Cutting planes from counting electrons and coupling spins: 11 electrons in 8 orbitals of the radical F[As]S

The radical AsFHS (SMILES F[As]S). Bond lengths in Å: As–S 2.20; S–H 1.33. We keep 11 electrons in 8 localized ROHF/def2-SVP orbitals of the doublet, and freeze the other 48. Filled in the mean field: 1 = σ(S–H), 2 = sp(S), 3 = σ(As–S), 4 = s(As), 5 = p(S). Half filled: 6 = p(As). Empty: 7 = σ*(As–S), 8 = σ*(S–H).

H = Σ h_pq E_pq + ½ Σ (pq|rs)(E_pq E_rs − δ_qr E_ps), where E_pq = a_p†a_q + b_p†b_q, and a and b annihilate up and down electrons. Our bounds are for this finite model, defined by these rounded integrals, with h_pq = h_qp, (pq|rs) = (qp|rs) = (rs|pq) and all others zero. Repulsion integrals under 15 were replaced by their mean field. All energies are in millihartree.
h11 = −4114, h22 = −4039, h33 = −4245, h44 = −3259, h55 = −3796, h66 = −2963, h77 = −3289, h88 = −3321, h12 = −204, h13 = −163, h14 = −4, h17 = 11, h18 = −339, h23 = −235, h24 = 10, h27 = 153, h28 = −93, h34 = −174, h37 = 345, h38 = −47, h47 = −329, h56 = 146, h78 = −37
(11|11) = 628, (11|22) = 366, (11|33) = 356, (11|44) = 198, (11|55) = 382, (11|66) = 216, (11|77) = 294, (11|88) = 543, (22|22) = 570, (22|33) = 363, (22|44) = 181, (22|55) = 430, (22|66) = 215, (22|77) = 318, (22|88) = 386, (33|33) = 536, (33|44) = 301, (33|55) = 391, (33|66) = 307, (33|77) = 404, (33|88) = 345, (44|44) = 485, (44|55) = 214, (44|66) = 386, (44|77) = 327, (44|88) = 191, (55|55) = 438, (55|66) = 246, (55|77) = 321, (55|88) = 370, (66|66) = 371, (66|77) = 309, (66|88) = 211, (77|77) = 362, (77|88) = 288, (88|88) = 527
(12|12) = 21, (13|13) = 18, (15|15) = 24, (18|18) = 129, (23|23) = 25, (25|25) = 70, (27|27) = 34, (28|28) = 46, (34|34) = 17, (35|35) = 35, (37|37) = 87, (38|38) = 16, (46|46) = 80, (47|47) = 45, (56|56) = 32, (58|58) = 18, (67|67) = 18
(11|12) = 33, (11|13) = 31, (11|18) = −46, (11|28) = 63, (11|37) = −77, (11|38) = 22, (11|47) = 36, (11|56) = −49, (22|17) = 15, (22|18) = 86, (22|27) = 22, (22|28) = −19, (22|37) = −99, (22|38) = −15, (22|47) = 39, (22|56) = −71, (22|78) = 22, (33|13) = 15, (33|17) = −20, (33|18) = 57, (33|23) = 42, (33|27) = −45, (33|34) = 36, (33|37) = −39, (33|38) = 18, (33|47) = 60, (44|27) = −31, (44|37) = 74, (44|47) = −22, (44|56) = 51, (55|12) = 16, (55|18) = 63, (55|23) = 24, (55|37) = −75, (55|47) = 41, (55|56) = −55, (66|18) = 16, (66|27) = −24, (66|37) = 48, (66|56) = 40, (77|18) = 44, (77|23) = 18, (77|27) = −26, (77|34) = 17, (77|47) = 28, (88|12) = 16, (88|13) = 17, (88|18) = −54, (88|28) = 40, (88|37) = −76, (88|47) = 34, (88|56) = −48
(12|18) = 15, (12|28) = 26, (15|25) = 18, (15|58) = 17, (18|37) = −26, (18|56) = −15, (23|27) = −25, (23|28) = −17, (25|26) = −25, (25|35) = 24, (27|28) = 17, (34|47) = 25, (35|46) = 15, (37|56) = 39, (45|46) = 18

How far can a lower bound on the energy E of the lowest doublet be raised by linear inequalities that can be derived by hand, with no new matrix conditions? The variational 2-RDM (two-electron reduced density matrix) lower bound, or bootstrap, is a semidefinite program. Its unknowns are the one- and two-body moments (expectation values), and it minimizes ⟨H⟩ under conditions that the true state meets. The moments that it finds, the minimizer, need not be those of any state. They can be taken real, and averaged over spin rotations and the changes of orbitals' signs that leave H unchanged. For an open shell, averaging over rotations makes the program smaller but the bound weaker. We start with the sum rules ⟨N⟩ = 11, ⟨E_pq N⟩ = 11⟨E_pq⟩ and ⟨S²⟩ = ¾, and with ⟨O†O⟩ ≥ 0 for every O that removes two electrons (the P condition), adds two (Q) or moves one (G). At each step we try several further conditions, and keep the cheapest that gains at least half as much as the best.

For orbital 1, say, α1 = a1†a1, β1 = b1†b1, α1′ = 1 − α1, n1 = E11, m1 = 2 − n1, S1 is its spin, and s1 and d1 project on single and double occupation. A configuration lists the number of electrons in each orbital. The upper bound comes from a truncated configuration-interaction (CI) trial state, here multireference CISD (up to two electrons moved from 22222100 or 02222102), at −24305.212. Its main configurations, with their weights rounded down, are 22222100 97.0%, 02222102 0.83%, 22022120 0.59%, 22121210 0.48%, 22221200 0.33%, 22202120 0.12%. We build several such states with the help of full CI, which is affordable here, and pick one with a small error. Full CI also guides the search, by showing how much is left to gain. Numbers are computed in floating point unless they are called proved. Proved bounds are rounded outwards. Unproved energies and gains can be off by 1 in their last digit, as we round them so that they add up. Working uses the printed numbers, an expectation value given without working uses the unrounded moments, and a 0 may be a small number rounded.

Step 1. P, Q and G give −24308.189, which leaves a gap of 2.977. We show a few of the moments, rounded, in units of 10⁻⁴. We mostly pick ones that differ a lot from the trial state's, or that a test below depends on.
moment | meaning | trial state | minimizer
d7 | σ*(As–S) doubly occupied | 90 | 109
m2n8 | holes in sp(S) times electrons in σ*(S–H) | 45 | 91
m3n8 | holes in σ(As–S) times electrons in σ*(S–H) | 17 | 153
n7n8 | electrons in σ*(As–S) times electrons in σ*(S–H) | 17 | 226
S1·S6 | spin correlation of σ(S–H) and p(As) | 0 | 7
S6·S7 | spin correlation of p(As) and σ*(As–S) | 0 | 65
E63E75 | electrons from σ(As–S) to p(As) and from p(S) to σ*(As–S) | 520 | 790
Against the trial state, the minimizer changes the terms of H that move no electrons by +6.18. Among the others, it saves most on moving two electrons from σ(As–S) and p(S) to p(As) and σ*(As–S) (−1.96), then a pair from s(As) to σ*(As–S) (−0.94), then an electron from σ(As–S) to σ*(As–S) (−0.92).

To find the numbered tests, we scan thousands of simple inequalities at the minimizer, and pick a few that it breaks, favouring short ones with a large estimated gain. For contrast, we sometimes add one that it meets.

(1) X = α1′ + β2′ + β3′ − α8 takes integer values, so X(X − 1) ≥ 0.
⟨½X(X − 1)⟩ = ⟨α8 + α1′β2′ + α1′β3′ − α1′α8 + β2′β3′ − β2′α8 − β3′α8⟩ = 118 + 11 + 11 − 99 + 1 − 23 − 40 = −21, which is impossible. The trial state gives 4.5. Mixing in 21/25.5 ≈ 82% of the trial state would repair it, so alone it can close at most that much of the gap.

(2) The spin of p(As) can couple to σ*(As–S) only while that holds one electron, and S6·S7 is −¾ in a singlet and ¼ in a triplet. So S6·S7 ≤ ¼ s7.
⟨¼ s7 − S6·S7⟩ = ¼(88) − 65 = −43, which is impossible. The trial state gives 16.6. So alone it can close at most 43/59.6 ≈ 72% of the gap.

(3) While p(As) holds one electron, the other orbitals have spin 0 or 1, to make ½ in all. Then S6·S = ½(S² + S6² − (S − S6)²) is ¾ or −¼. So S6·S ≤ ¾ s6.
⟨S6·S⟩ = ⟨¾ s6 + S1·S6 + S2·S6 + S3·S6 + S4·S6 + S5·S6 + S6·S7 + S6·S8⟩ = ¾(9844) + 7 + (−5) + (−37) + 2 + (−16) + 65 + 6 = 7405
⟨¾ s6 − S6·S⟩ = ¾(9844) − 7405 = −22, which is impossible. The trial state gives 0.

A triangle inequality says that the probabilities of an occupation pattern on three spin orbitals and of its opposite have a nonnegative sum.
A condition's cost is its number of Lagrange multipliers: one for an equation or inequality, and r(r + 1)/2 for each spin block with r rows, which makes 6304 for P, Q and G. Its gain is the rise in the bound when we add it and solve again.
condition | cost | gain
(1) alone | 1 | 0.189
(2) alone | 1 | 0.092
(3) alone | 1 | 0.040
(3) for every choice of orbitals | 8 | 0.040
(2) for every choice of orbitals | 56 | 0.108
all triangle inequalities | 1120 | 0.164
We keep (1) alone, and the gap falls to 2.788.

Step 2.
moment | meaning | trial state | minimizer
m3n8 | holes in σ(As–S) times electrons in σ*(S–H) | 17 | 123
n7n8 | electrons in σ*(As–S) times electrons in σ*(S–H) | 17 | 235
S1·S7 | spin correlation of σ(S–H) and σ*(As–S) | −1 | 15
S6·S7 | spin correlation of p(As) and σ*(As–S) | 0 | 57
E63E75 | electrons from σ(As–S) to p(As) and from p(S) to σ*(As–S) | 520 | 780

(4) X = α1′ + α2′ + α3′ − α8 takes integer values, so X(X − 1) ≥ 0.
⟨½X(X − 1)⟩ = ⟨α8 + α1′α2′ + α1′α3′ − α1′α8 + α2′α3′ − α2′α8 − α3′α8⟩ = 119 + 10 + 9 − 100 + 2 − 24 − 30 = −14, which is impossible. The trial state gives 1.7.

(5) The spin of σ*(As–S) can couple to σ(S–H) only while that holds one electron. So S1·S7 ≤ ¼ s1.
⟨¼ s1 − S1·S7⟩ = ¼(25) − 15 = −8.75, which is impossible. The trial state gives 4.8. So alone it can close at most 8.75/13.55 ≈ 65% of the gap.

(6) W = 3 S3·S7 − 2 S6·S7 vanishes unless σ*(As–S) has an unpaired electron. If only orbital 3 has one too, W ≥ −9/4, and if only 6 has, W ≥ −½. If both have, W is ¼ in the quartet and −¼ ± ½√19 in the doublets. So, rounding down, W ≥ −(5/2) s7.
⟨(5/2) s7 + 3 S3·S7 − 2 S6·S7⟩ = (5/2)(86) + 3(−57) − 2(57) = −70, which is impossible. The trial state gives 38. So alone it can close at most 70/108 ≈ 65% of the gap.

condition | cost | gain
(4) alone | 1 | 0.051
(5) alone | 1 | 0.003
(6) alone | 1 | 0.060
(4), (5) and (6) | 3 | 0.104
(5) for every choice of orbitals | 56 | 0.097
(2) for every choice of orbitals | 56 | 0.097
(6) for every choice of orbitals | 336 | 0.070
all triangle inequalities | 1120 | 0.040
We keep (6) alone, and the gap falls to 2.728.

Step 3. The unit is now 10⁻⁵.
moment | meaning | trial state | minimizer
m5n8 | holes in p(S) times electrons in σ*(S–H) | 109 | 843
n7n8 | electrons in σ*(As–S) times electrons in σ*(S–H) | 170 | 2373
S1·S6 | spin correlation of σ(S–H) and p(As) | 0 | 159
S6·S7 | spin correlation of p(As) and σ*(As–S) | 2 | 320
E73E65 | electrons from σ(As–S) to σ*(As–S) and from p(S) to p(As) | −9801 | −12138

(7) Let T = S4 + S7 + S8, the spin of s(As), σ*(As–S) and σ*(S–H), and X = s7 − s4 − s8. If just 7 is singly occupied, X = 1 and a spin is left over, so T² ≥ ¾. Otherwise X ≤ 0. So T² ≥ ¾X.
⟨T² − ¾X⟩ = ⟨(3/2) s4 + (3/2) s8 + 2 S4·S7 + 2 S4·S8 + 2 S7·S8⟩ = (3/2)(121) + (3/2)(57) + 2(−48) + 2(−4) + 2(−41) = 81, so it holds. The trial state gives 253.

(8) Let T = S5 + S6, the spin of p(S) and p(As), and R = S − T. They must couple to spin ½, so T·S = ½(S² + T² − R²) is 0 if T² = 0, and otherwise has these ranges: T² = ¾, −¼ to ¾; T² = 2, −½ to 1. So T² − T·S ≥ 0.
⟨T·R⟩ = ⟨S1·S5 + S2·S5 + S3·S5 + S4·S5 + S5·S7 + S5·S8 + S1·S6 + S2·S6 + S3·S6 + S4·S6 + S6·S7 + S6·S8⟩ = −124 + (−8) + 70 + (−15) + (−90) + 35 + 159 + (−38) + (−157) + 29 + 320 + 118 = 299
With T·S = T² + T·R, ⟨T² − T·S⟩ = ⟨−T·R⟩ = −299, which is impossible. The trial state gives 1.4.

(9) W = S3·S7 − S6·S7 vanishes unless σ*(As–S) has an unpaired electron. If only orbital 3 has one too, W ≥ −¾, and if only 6 has, W ≥ −¼. If both have, W is 0 in the quartet and ±½√3 in the doublets. So, rounding down, W ≥ −⅞ s7.
⟨⅞ s7 + S3·S7 − S6·S7⟩ = ⅞(975) + (−599) − 320 ≈ −66, which is impossible. The trial state gives 153. So alone it can close at most 66/219 ≈ 30% of the gap.

(10) X = α1′ + α2′ + α5′ − α8 takes integer values, so X(X − 1) ≥ 0.
⟨½X(X − 1)⟩ = ⟨α8 + α1′α2′ + α1′α5′ − α1′α8 + α2′α5′ − α2′α8 − α5′α8⟩ = 1191 + 106 + 20 − 1006 + 24 − 235 − 199 = −99, which is impossible. The trial state gives 19. So alone it can close at most 99/118 ≈ 84% of the gap.

condition | cost | gain
(8) alone | 1 | 0.056
(9) alone | 1 | 0.019
(10) alone | 1 | 0.057
(8) for every choice of orbitals | 28 | 0.062
(2) for every choice of orbitals | 56 | 0.037
(5) for every choice of orbitals | 56 | 0.037
(7) for every choice of orbitals | 168 | 0.000
(9) for every choice of orbitals | 336 | 0.034
We keep (10) alone, and the gap falls to 2.671.

Step 4. The unit is now 10⁻⁴.
moment | meaning | trial state | minimizer
d8 | σ*(S–H) doubly occupied | 99 | 117
m5n8 | holes in p(S) times electrons in σ*(S–H) | 11 | 109
n7n8 | electrons in σ*(As–S) times electrons in σ*(S–H) | 17 | 235
S6·S7 | spin correlation of p(As) and σ*(As–S) | 0 | 32
E73E65 | electrons from σ(As–S) to σ*(As–S) and from p(S) to p(As) | −980 | −1210
Against the trial state, the minimizer changes the terms of H that move no electrons by +6.12. Among the others, it saves most on moving two electrons from σ(As–S) and p(S) to p(As) and σ*(As–S) (−1.80), then an electron from σ(As–S) to σ*(As–S) (−1.05), then a pair from s(As) to σ*(As–S) (−0.86).

(11) The spin of p(S) can couple to σ*(S–H) only while that holds one electron. So S5·S8 ≤ ¼ s8.
⟨¼ s8 − S5·S8⟩ = ¼(8) − 7 = −5, which is impossible. The trial state gives 3.7. So alone it can close at most 5/8.7 ≈ 57% of the gap.

(12) X = α1′ + α2′ + β5′ − α8 takes integer values, so X(X − 1) ≥ 0.
⟨½X(X − 1)⟩ = ⟨α8 + α1′α2′ + α1′β5′ − α1′α8 + α2′β5′ − α2′α8 − β5′α8⟩ = 121 + 11 + 12 − 101 + 3 − 23 − 30 = −7, which is impossible. The trial state gives 1.9. So alone it can close at most 7/8.9 ≈ 79% of the gap.

condition | cost | gain
(11) alone | 1 | 0.005
(12) alone | 1 | 0.035
(8) alone | 1 | 0.050
(8) for every choice of orbitals | 28 | 0.052
(11) for every choice of orbitals | 56 | 0.024
all triangle inequalities | 1120 | 0.009
We keep (8) alone, and the gap falls to 2.621.

Step 5. The unit is now 10⁻⁵.
moment | meaning | trial state | minimizer
m2n8 | holes in sp(S) times electrons in σ*(S–H) | 449 | 895
m5n8 | holes in p(S) times electrons in σ*(S–H) | 109 | 1073
n7n8 | electrons in σ*(As–S) times electrons in σ*(S–H) | 170 | 2340
S6·S7 | spin correlation of p(As) and σ*(As–S) | 2 | 368
E73E65 | electrons from σ(As–S) to σ*(As–S) and from p(S) to p(As) | −9801 | −12014

(13) X = α1′ + β2′ + β5′ − α8 takes integer values, so X(X − 1) ≥ 0.
⟨½X(X − 1)⟩ = ⟨α8 + α1′β2′ + α1′β5′ − α1′α8 + β2′β5′ − β2′α8 − β5′α8⟩ = 1203 + 125 + 125 − 1008 + 32 − 220 − 299 = −42, which is impossible. The trial state gives 38. So alone it can close at most 42/80 ≈ 52% of the gap.

condition | cost | gain
(13) alone | 1 | 0.015
(12) alone | 1 | 0.034
(11) for every choice of orbitals | 56 | 0.041
We keep (12) alone, and the gap falls to 2.587.

Erdahl's T1 condition is ⟨O†O + OO†⟩ ≥ 0 for any sum O of products of three annihilators. The three-body terms cancel. T2 is like T1, but for products of a creator followed by two annihilators. T2′ extends T2 by letting each of its two squares add its own single annihilators, on any of the same orbitals, to O.
These five additions cost 5, and close 13% of the gap. Leaving out each addition in turn would lose 0.166, 0.044, 0.080, 0.049 and 0.034. For comparison, P, Q and G would leave 2.027 with all of T1 at a cost of 15792, or 0.426 with all of T2′ at a cost of 164856. On top of all of T2′, our inequalities would add next to nothing.

For the member of the multiplet with Sz = S, which S₊ annihilates, instead of the average over rotations, P, Q and G alone would cost 18200 and leave an energy gap of 2.122.

For the conditions that we kept, the Lagrange multipliers write H as a constant plus terms with nonnegative expectation values (a sum-of-squares certificate, too long to print). Rounding them and the trial state, checking in exact arithmetic and rounding the result outwards proves −24307.800 ≤ E ≤ −24305.212.
Evaluating the certificate in the trial state shows where the remaining gap is, rounded so as to add up: 0.249 in P, 0.933 in Q, 1.251 in G, 0.064 in (1), 0.050 in (6), 0.023 in (10) and 0.017 in (12). The other condition has under 0.001. Full CI gives −24305.558, so 0.346 of the gap is the trial state's own error.